The Ising ferromagnet in a field on a three-dimensional net with coordination 3 and 7, from its Lee–Yang zeros

The infinite net has sites A and B in each cell (r₁,r₂,r₃). The bonds are A–A(1,0,0), A–A(0,1,0), A–B, A–B(0,1,0), A–B(0,0,−1) and their translates, where a bare letter means cell 0. Relative to all spins up, each bond of unlike spins has weight u = e^(−2βJ) = 3/4, and each down spin z = e^(−2βh) = 1/2. Bound p = lim (ln Z)/N per site.

Bounds are rounded outwards (lower ones down, upper ones up), and the table's gaps come from the printed numbers.

By Lee and Yang all zeros lie at z = e^(iθ), so p is the mean of g(x) = ½ ln(1/4 + (1/2)x) over x = 2 − 2cos θ in [0, 4], and g's derivatives alternate in sign. The cluster expansion p = Σ bₖzᵏ gives cₖ = ⟨cos kθ⟩ = −k bₖ, and then ⟨x⟩ = 2 − 2c₁, ⟨x²⟩ = 6 − 8c₁ + 2c₂, and so on.

A cell has one site of coordination 3 and one site of coordination 7, five bonds, one triangle and one four-ring. Expanding the density of down spins on Weitz's tree of self-avoiding walks gives, per cell of two sites:
2b₁ = u³ + u⁷, so c₁ ≈ −0.2777
2b₂ = −(1/2)u⁶ + 3u⁸ − 3u¹⁰ + 2u¹² − (5/2)u¹⁴, so c₂ ≈ −0.06122
2b₃ = (10/3)u⁹ − 8u¹¹ + 18u¹³ − 30u¹⁵ + 23u¹⁷ − 16u¹⁹ + (31/3)u²¹, so c₃ ≈ −0.1034
2b₄ = u¹⁰ − (21/4)u¹² + 42u¹⁴ − (249/2)u¹⁶ + 205u¹⁸ − (577/2)u²⁰ + 302u²² − 198u²⁴ + 118u²⁶ − (209/4)u²⁸, so c₄ ≈ −0.04288
2b₅ = 3u¹³ + (176/5)u¹⁵ − 206u¹⁷ + 666u¹⁹ − 1659u²¹ + 2815u²³ − 3511u²⁵ + 3698u²⁷ − 2991u²⁹ + 1727u³¹ − 872u³³ + (1476/5)u³⁵, so c₅ ≈ −0.04658
2b₆ = 4u¹⁴ + 6u¹⁶ − (281/3)u¹⁸ + 903u²⁰ − 4288u²² + 11729u²⁴ − 23819u²⁶ + 38897u²⁸ − 49333u³⁰ + 50228u³² − (86253/2)u³⁴ + (87572/3)u³⁶ − 15028u³⁸ + 6520u⁴⁰ − (10739/6)u⁴², so c₆ ≈ −0.01613
The next cₖ are about −0.0140, 0.00524.

For k = 0, 1, …, the moments mₖ = ⟨xᵏ⟩ begin 1, 41867/16384, then about 8.09900, 27.8026, 99.2408, 362.476. The means of (4 − x)xᵏ begin 23669/16384, then about 2.12243, 4.59340, 11.9696, 34.4871. These means, and the rules and series below, use the unrounded cₖ.

A Gauss, Radau or Lobatto rule replaces the spectrum by a few weighted nodes with the same moments up to order K, fixing none, one or both ends of x's range as nodes. The others are the roots of a polynomial that is orthogonal under the weight which vanishes at those ends. The rule integrates a Hermite interpolant of g, whose remainder has one sign, so rules with a node at 0 give lower bounds and the others upper bounds.
K = 1: Lobatto gives 0.36116 g(0) + 0.6388 g(4) ≈ −0.2503 + 0.2590, so p ≥ 0.008.
   Gauss gives g(2.555), so p ≤ 0.212.
K = 2: Radau gives 0.1937 g(0) + 0.806255 g(3.16942) ≈ −0.1343 + 0.2447, so p ≥ 0.110.
   Radau gives 0.5708 g(1.469) + 0.4292 g(4) ≈ −0.004 + 0.174, so p ≤ 0.170.
K = 3: Lobatto gives 0.11599 g(0) + 0.53421 g(2.1642) + 0.34980 g(4) ≈ −0.0804 + 0.0766 + 0.1418, so p ≥ 0.138.
   Gauss, from the roots of x² − 4.5291x + 3.4744, gives 0.3869 g(0.9786) + 0.6131 g(3.551) ≈ −0.058 + 0.216, so p ≤ 0.158.
K = 4: Radau, from the roots of x² − 5.2134x + 5.6434, gives 0.07446 g(0) + 0.39625 g(1.5336) + 0.52929 g(3.6798) ≈ −0.05161 + 0.00330 + 0.19507, so p ≥ 0.1467.
   Radau, from the roots of x² − 3.53933x + 2.02028, gives 0.282594 g(0.71542) + 0.439114 g(2.8239) + 0.278292 g(4) ≈ −0.07037 + 0.11153 + 0.11284, so p ≤ 0.1540.

Gaps are relative to the last row's midpoint, p ≈ 0.152.
K | p ≥ | p ≤ | gap/p
5 | 0.1498 | 0.1527 | 1.9%
6 | 0.1510 | 0.1522 | 0.79%
7 | 0.15150 | 0.15194 | 0.29%
8 | 0.15168 | 0.15187 | 0.13%
These rules and 8 exact moments took 2 s. The cluster expansion begins with about 0.13884 + 0.0076521 + 0.0043089 + 0.00066997 ≈ 0.1515. Over a range of z, K = 8 gives:
z | p ≥ | p ≤
1/10 | 0.028109 | 0.028110
1/4 | 0.071922 | 0.071924
1/2 | 0.15168 | 0.15187
3/4 | 0.2425 | 0.2468
9/10 | 0.297 | 0.314

The magnetization is M = ⟨(3/4)/(1/4 + (1/2)x)⟩. That function's derivatives have the opposite signs, so the K = 8 rules swap sides and give 0.6562 ≤ M ≤ 0.6592. Using only |cₖ| ≤ 1 beyond order 8 would leave a gap of 0.00079 in p, 4.2 times the one in the row K = 8.